From density inequalities to an energy bound: Th¹³⁺

The thorium ion Th¹³⁺ has 77 electrons and a fixed nucleus, with H = Σᵢ(−½∇ᵢ² − 90/rᵢ) + W (continuum, nonrelativistic, atomic units), where W sums 1/rᵢⱼ over 2926 pairs. A state with density ρ has kinetic energy T ≥ K∫ρ^(5/3) with K = 2.235 (Lieb–Thirring, with Frank, Hundertmark, Jex and Nam's constant), and ⟨W⟩ ≥ D(ρ) − C∫ρ^(4/3) with C = 1.68 (Lieb–Oxford), where D is the Hartree energy. Use them to bound Th¹³⁺'s lowest energy E.

Bounds are rounded outwards (lower ones down, upper ones up). Gaps and percentages come from the printed numbers.

The Hartree–Fock determinant [Xe] 4f¹⁴ 5d⁹ ²D gives E ≤ −24316. It has T = 24316 against K∫ρ^(5/3) = 18090, and a repulsion 410 below its Hartree energy against the allowance C∫ρ^(4/3) = 897 (ρ spherically averaged). So Lieb–Thirring gives away 6226, or 26% of T, and Lieb–Oxford 487.

Without W, Lieb–Thirring gives E ≥ −1.471 × 90² × 77^(1/3) ≥ −50691, where the exact shells give −90²(2/2 + 8/8 + 18/18 + 32/32 + 17/50) ≥ −35154. To keep W, use D(ρ) ≥ ∫Vρ − D(σ), which drops D(ρ − σ) ≥ 0. Here σ is a sum of Gaussians of charges q and radii a, with the potential V = Σq erf(r/a)/r. Then E ≥ 77μ − D(σ) + ∫min[Kρ^(5/3) − Cρ^(4/3) − (90/r − V + μ)ρ], minimized over ρ at each point. With (q, a) = (1.7, 0.0085), (9.3, 0.041), (27.1, 0.13), (38.7, 0.39) and μ = −13, E ≥ −36978. That is still 1824 below the bare shells.

Instead, apply Lieb–Thirring only to a share ε of T, just to tame the concave term, and keep the rest exact. As f(ρ) = εKρ^(5/3) − Cρ^(4/3) ≥ −C²ρ/(4εK), that costs about εT + 77C²/(4εK) = 24316ε + 24.3/ε, which suggests ε ≈ 0.032. The full bound is best at ε = 0.031, which leaves 77 electrons in h = −0.4845∇² − 90/r + V − C²/(0.124K), a shift of about 10.2. Then (q, a) = (1.2, 0.0094), (5, 0.037), (14.6, 0.099), (32.8, 0.27), (23.5, 0.67) gives D(σ) ≤ 9006.81 (the unrounded sum of self-energies near 61.1, 270, 859, 1590, 329 and cross terms near 177, 199, 164, 47.5, 779, 679, 198, 1879, 572, 1204) and, per electron, the lower bounds 1s² −3625.10, 2s² −634.54, 2p⁶ −612.97, 3s² −169.36, 3p⁶ −159.04, 3d¹⁰ −139.80, 4s² −53.63, 4p⁶ −48.99, 4d¹⁰ −40.40, 4f¹⁴ −28.64, 5s² −24.24, 5p⁶ −22.50, 5d⁹ −19.49, so E ≥ −16453.11 − 9006.81 ≥ −25460.

A better line under f is a tangent to its convex envelope g, taken at the local value of σ: f(ρ) ≥ g(σ) + g′(σ)(ρ − σ). For ε = 0.045, g = f above ρ = (C/(2εK))³ = 583, where the determinant has about 21 electrons. Now h = −0.4775∇² − 90/r + V + g′(σ), with (q, a) = (0.14, 0.0048), (1.2, 0.011), (5.2, 0.039), (14.4, 0.1), (33.2, 0.27), (22.9, 0.67). The tables give its terms at a few radii (adding V's parts as rounded), and then its filled levels beside the unscreened ones.

r | σ | V | g′(σ)
0.01 | 91400 | 14 + 96 + 147 + 162 + 139 + 39 = 597 | 239
0.03 | 11500 | 5 + 40 + 125 + 158 + 138 + 39 = 505 | 34.8
0.1 | 1250 | 1 + 12 + 52 + 121 + 133 + 38 = 357 | −4.68
0.3 | 99.6 | 0.5 + 4.0 + 17.3 + 48.0 + 97.8 + 36.1 = 203.7 | −7.02
1 | 1.47 | 0.1 + 1.2 + 5.2 + 14.4 + 33.2 + 22.1 = 76.2 | −7.02

subshell | electrons | −90²/(1.91n²) | determinant's orbital energy | level ≥
1s | 2 | −4241 | −3558 | −3489.89
2s | 2 | −1060 | −626 | −616.79
2p | 6 | −1060 | −605 | −598.02
3s | 2 | −471 | −165 | −164.30
3p | 6 | −471 | −154 | −155.03
3d | 10 | −471 | −135 | −137.43
4s | 2 | −265 | −47.7 | −50.14
4p | 6 | −265 | −42.9 | −45.79
4d | 10 | −265 | −34.0 | −37.56
4f | 14 | −265 | −21.7 | −26.07
5s | 2 | −170 | −16.2 | −21.13
5p | 6 | −170 | −14.2 | −19.46
5d | 9 | −170 | −10.8 | −16.51

With D(σ) ≤ 9075.02 (the unrounded sum of self-energies near 1.63, 52.2, 277, 827, 1629, 312 and cross terms near 15.8, 20.9, 22.7, 19.4, 5.40, 174, 194, 166, 46.3, 787, 714, 200, 1874, 549, 1188) and ∫[σg′(σ) − g(σ)] ≤ 309.95, E ≥ −15857.77 − 9075.02 − 309.95 ≥ −25243. Other shares, with σ refitted, give:

ε | constant shift: E ≥ | tangent: E ≥ | gain
0.01 | −26583 | −26578 | 5
0.02 | −25614 | −25559 | 55
0.09 | −26546 | −25430 | 1116
0.2 | −30010 | −26172 | 3838

Evaluating each step in the determinant splits the gap (uncertified):

step | constant, ε = 0.031 | tangent, ε = 0.045
Lieb–Oxford | 487 | 487
Lieb–Thirring on εT | 193 | 280
replacing f by a line | 448 | 148
D(ρ − σ) | 1 | 2
the rest (orbital relaxation, mesh and rounding) | 15 | 10

The pointwise, constant and tangent bounds miss the determinant by 52%, 4.7% and 3.8% of its energy. In the last, Lieb–Oxford causes 53% of the gap. The bound −25243 closes 91% of the bare shells' gap. Onsager's smearing, which needs no share of T, gives the best bound, E ≥ −24712. The pointwise, constant and tangent bounds took 0.7, 1 and 9 seconds, but the constant one started from the σ of Onsager's bound, which took 7.